Exact dimer ground states of a spin-(3/2, 3/2, ½) chain with one dimer and a lone spin per cell

Each cell n ∈ ℤ has spins aₙ, bₙ and cₙ of lengths 3/2, 3/2 and ½ (ħ = 1), in that order. With Tₙ = aₙ + bₙ,

H = D + λV, D = Σₙ 0.5 Tₙ², V = Σₙ [cₙ·Tₙ₊₁ + 2 aₙ₊₁·Tₙ + 2 cₙ₊₁·Tₙ].

Singlets on these dimers have energy 0. Bracket the range −λ₋ ≤ λ ≤ λ₊ in which no state is lower.

Bounds are rounded outwards (lower ones down, upper ones up), but values after ≈ are rounded to the nearest. Percentages come from the printed bounds.

If C is a spin, or a sum of spins, outside a dimer of total spin T, and has length at most ℓ, then −r T²/2 ≤ C·T ≤ ℓ T²/2, with r = 1 for ℓ = ½ and ℓ + 1 otherwise, the triplet being the worst case. H ≥ 0 as long as each dimer's term in D pays for its terms in λV.

For λ > 0, the terms of V, grouped by dimer, obey (cₙ₋₁ + aₙ₊₁ + cₙ₊₁)·Tₙ + (aₙ₊₁ + cₙ₊₁)·Tₙ ≥ −(7/2 + 3) Tₙ²/2, so λ₊ ≥ 2/13.

Any state with ⟨λV⟩ < 0 wins once |λ| > ⟨D⟩/|⟨V⟩|. Trial states that gained little or nothing are left out. As a product state that repeats every two cells, couple a₁ + c₂ (spin 2) with b₁ to total spin ½, pointing up, so that ⟨a₁·b₁⟩ = −27/8, ⟨b₁·c₂⟩ = −9/8, ⟨aᶻ₁⟩ = 3/4, ⟨cᶻ₂⟩ = 1/4 and ⟨bᶻ₁⟩ = −1/2; likewise a₂ + c₃ with b₂, pointing down. Per cell this has ⟨D⟩ = 3/8 and ⟨V⟩ = −17/16, so λ₊ ≤ 6/17 ≈ 0.3529. The best state of a finite run, with singlets and unpolarized lone spins elsewhere, gives λ₊ ≤ 0.3501 on a₁…b₂ (total spin ½), 0.2427 on a₁…c₂ (0) and 0.2175 on c₁…c₃ (½). Matrix-product states of bond dimension χ give λ₊ ≤ 0.8063/3.9132 ≤ 0.2061 (χ = 8), 0.6174/3.1415 ≤ 0.1966 (χ = 16) and 0.6500/3.3344 ≤ 0.195 (χ = 32). Sharing each term among its copies in a cluster, equally or optimally, gives these lower bounds on λ₊:

best cluster tried of each length | equal shares | optimized | short of 0.195 by | time
a₁…c₂ | 0.121 | 0.146 | 25% | 0.1 s
a₁…a₃ | 0.153 | 0.157 | 19% | 0.8 s
c₁…a₄ | 0.152 | 0.164 | 16% | 3 s

So 0.164 ≤ λ₊ ≤ 0.195. The lower bound comes from the row c₁…a₄, and the upper from the state with χ = 32, by separate certificates that are not printed.

For λ < 0, the terms of −V, grouped by dimer, obey −(cₙ₋₁ + aₙ₊₁ + cₙ₊₁)·Tₙ − (aₙ₊₁ + cₙ₊₁)·Tₙ ≥ −(5/2 + 2) Tₙ²/2, so λ₋ ≥ 2/9.

As a product state that repeats every cell, point a₁, b₁, c₁ up. Per cell this has ⟨D⟩ = 6 and ⟨V⟩ = 27/2, so λ₋ ≤ 4/9 ≈ 0.4444. Finite runs give λ₋ ≤ 0.3495 on a₁…c₂ (total spin 2) and 0.3104 on c₁…c₃ (5/2). Matrix-product states give λ₋ ≤ 1.3991/4.8191 ≤ 0.2904 (χ = 4), 0.8329/3.1812 ≤ 0.2619 (χ = 8), 0.6839/2.6614 ≤ 0.257 (χ = 16) and 0.6845/2.6689 ≤ 0.2565 (χ = 32). Clusters give these lower bounds on λ₋:

best cluster tried of each length | equal shares | optimized | short of 0.2565 by | time
a₁…c₂ | 0.174 | 0.225 | 12% | 0.08 s
a₁…a₃ | 0.227 | 0.232 | 9.6% | 0.7 s
c₁…a₄ | 0.220 | 0.2329 | 9.2% | 2 s

So 0.2329 ≤ λ₋ ≤ 0.2565. The lower bound comes from the row c₁…a₄, and the upper from the state with χ = 32, by separate certificates that are not printed.